Sums of squares for the cluster chain in a symmetry-breaking field

Each site n ∈ ℤ has a spin ½, with Pauli matrices Xₙ, Yₙ, Zₙ, and

H = Σₙ [−XₙZₙ₊₁Xₙ₊₂ − 2 Xₙ − 0.5 Zₙ].

Bound the ground-state energy per site, e, by writing H as a constant plus squares.

Bounds are rounded outwards (lower ones down, upper ones up), but values after ≈ are rounded to the nearest. Gaps come from the printed numbers.

Term by term, e ≥ −3.5. Anticommuting terms do better: (−X₁Z₂X₃ − 2X₂)² = 5, which leaves −0.5Z₁, so e ≥ −0.5 − √5 ≥ −2.737.

A square A†A has a nonnegative mean, and a Pauli string's lies in [−1, 1]. Write ≃ for equality once summed over translates.
A = 5 − 4X₂ − Z₂ − 2X₁Z₂X₃ has A†A = 46 − 40X₂ − 10Z₂ + 4X₁X₃ − 20X₁Z₂X₃ ≃ 46 − 40X₁ − 10Z₁ + 4X₁X₃ − 20X₁Z₂X₃.
The summand of H is then ≃ 0.05 A†A − 2.3 − 0.2 X₁X₃, so e ≥ −2.3 − 0.2 = −2.5.

A better choice:
B = 11 − 9X₃ − 2Z₃ − X₁X₃ − 4X₂Z₃X₄ has B†B = 223 + 18X₁ − 198X₃ − 44Z₃ − 22X₁X₃ + 16X₂X₄ − 88X₂Z₃X₄ ≃ 223 − 180X₁ − 44Z₁ − 6X₁X₃ − 88X₁Z₂X₃.
C = 1 + 4iY₂ − 5Z₂ + 2X₁X₃ has C†C = 46 − 40X₂ − 10Z₂ + 4X₁X₃ − 20X₁Z₂X₃ ≃ 46 − 40X₁ − 10Z₁ + 4X₁X₃ − 20X₁Z₂X₃.
The summand of H is then ≃ (1/120) B†B + (1/80) C†C − 73/30 − (1/120) Z₁ − (1/60) X₁Z₂X₃, so e ≥ −73/30 − 1/120 − 1/60 = −59/24 ≈ −2.4583.

Matrix-product states of bond dimension χ give e ≤ −2.436027 (χ = 2) and −2.436032 (χ = 4 to 32). From its unrounded means, the best has ⟨B†B⟩ = 0.735 and ⟨C†C⟩ = 0.25. With their weights these contribute 0.0061 + 0.0031 = 0.0092 to its excess of about 0.0223 over −59/24, and the leftover strings the rest. The best product state found has −2.371156, which puts the correlation energy at about 0.064876. Gaps to −2.436032 below are fractions of that.

A semidefinite program finds the best squares built from all strings, of limited length, in a window of sites, with leftover terms of H bounded by their size:

most factors | most sites spanned | window | strings | e ≥ | gap | time
1 | 1 | 4 | 13 | −3.062 | 965% | 0.01 s
1 | 1 | 12 | 37 | −3.062 | 965% | 0.02 s
2 | 2 | 4 | 40 | −2.43639 | 0.55% | 0.02 s
2 | 2 | 10 | 112 | −2.436043 | 0.017% | 0.3 s
2 | 3 | 6 | 100 | −2.436039 | 0.011% | 0.2 s
3 | 3 | 4 | 112 | −2.43639 | 0.55% | 0.1 s
3 | 3 | 6 | 208 | −2.436039 | 0.011% | 2 s
2 | 3 | 10 | 184 | −2.436033 | 0.0015% | 2 s

So −2.436033 ≤ e ≤ −2.436032. The lower bound comes from the row (2, 3, 10), by a separate certificate that is not printed.

uncertified mean | best row's optimum | trial state
XₙZₙ₊₁Xₙ₊₂ | 0.496 | 0.496
Xₙ | 0.860 | 0.860
Zₙ | 0.440 | 0.440
XₙXₙ₊₂ | 0.742 | 0.742